A one-dimensional cluster ABC with contact forces

The real line holds one particle A of mass 9, one particle B of mass 2 and a fixed centre C. H = Σpᵢ²/2mᵢ + Σgᵢⱼδ(xᵢ − xⱼ) over three pairs (ħ = 1), where g(AB) = −1, g(AC) = −2 and g(BC) = −1. Is ABC stable, and where is the bottom E of its spectrum?

Decimal bounds, including those on the margin of stability, are rounded outwards (lower ones down, upper ones up). Percentages come from the printed bounds.

A pair of reduced mass μ has the cusp exp(−κ|x|), with κ = −μg: κ(AB) = 1 × 18/11 = 18/11, κ(AC) = 2 × 9 = 18 and κ(BC) = 1 × 2 = 2. So AB is bound at −½ × 18/11 × 1 = −9/11, AC is bound at −½ × 18 × 2 = −18 and BC is bound at −½ × 2 × 1 = −1.

Share each particle's kinetic energy equally among its attractive pairs (two for A, two for B), which then have reduced masses μ(AB) = 36/11, μ(AC) = 18 and μ(BC) = 4. That gives E ≥ −Σμg²/2 = −436/11 ≥ −39.6364.

Barta: E is at least the least Hψ/ψ of any positive ψ. The product ψ of the three cusps cancels every δ, and decays in each gap at the rate a = Σκ of the pairs spanning it. With vᵢ = −∂ᵢ ln ψ/mᵢ, the three orderings up to reflection have
ordering | a | v | Hψ/ψ = −Σ½mv² | probability
ABC | 216/11, 20 | −24/11, −2/11, 0 | −2592/121 − 4/121 = −236/11 | 10/119
ACB | 216/11, 40/11 | −24/11, 0, 20/11 | −2592/121 − 400/121 = −272/11 | 55/119
BAC | 40/11, 20 | −20/11, −20/11, 0 | −400/121 − 1800/121 = −200/11 | 54/119
The least value, in ACB, proves E ≥ −272/11 ≥ −24.7273. The probabilities go as 1/Πa, and averaging gives E ≤ −28120/1309 ≤ −21.4820.

The v need not be a gradient. Squaring ∂ᵢ + mᵢvᵢ proves E ≥ −max Σ½mv² whenever the separation speeds of two neighbours, before and after their exchange, add up to at least −2g: 2 for AB, 4 for AC and 2 for BC. The centre C keeps v = 0. The optimum rounds to this, with v reversed and negated in mirror images.
ordering | v | Σ½mv²
ABC | −2.19, −0.25, 0 | 21.64495
ACB | −2.03, 0, 1.75 | 21.60655
BAC | −2.03, −1.97, 0 | 21.58495
In ACB, for instance, AC has 2.03 + 1.97 = 4 with CAB and CB has 1.75 + 0.25 = 2 with ABC. Hence E ≥ −21.64495.

For an upper bound, let the rate in a gap depend freely on the two groups that it separates: a = 19.1 for A–BC, 3.7 for B–AC and 20.6 for C–AB.
ordering | probability, rounded to sum to 1 | v | Σ½mv² | contacts Σga
ABC | 0.0852 | −191/90, −0.75, 0 | 20.83 | −19.1 − 20.6 = −39.7
ACB | 0.4747 | −191/90, 0, 1.85 | 23.69 | −38.2 − 3.7 = −41.9
BAC | 0.4401 | −1.85, −169/90, 0 | 19.29 | −3.7 − 41.2 = −44.9
The unrounded entries give E ≤ −21.5232, and sums of 3, 8 and 24 such functions give −21.5404, −21.5605 and −21.5644 (0.60 s).

Against E ≤ −21.5644, relative gaps are 84% for shared kinetic energy, 15% for Barta and 0.17% for the unrounded v, whose bound is −21.6009 (9 ms). Uncertified, the optimum's multipliers (and the trial state) give probability 0.497 (0.487) to ACB, 0.417 (0.428) to BAC and 0.086 (0.085) to ABC, while ⟨δ⟩ is 3.39 (3.32) for AB, 18.17 (18.16) for AC and 3.48 (3.48) for BC.

Thresholds are −18 for B + AC, −1 for A + BC and −9/11 for C + AB. So ABC is stable, by at least 3.5644 and at most 3.6009, against B + AC.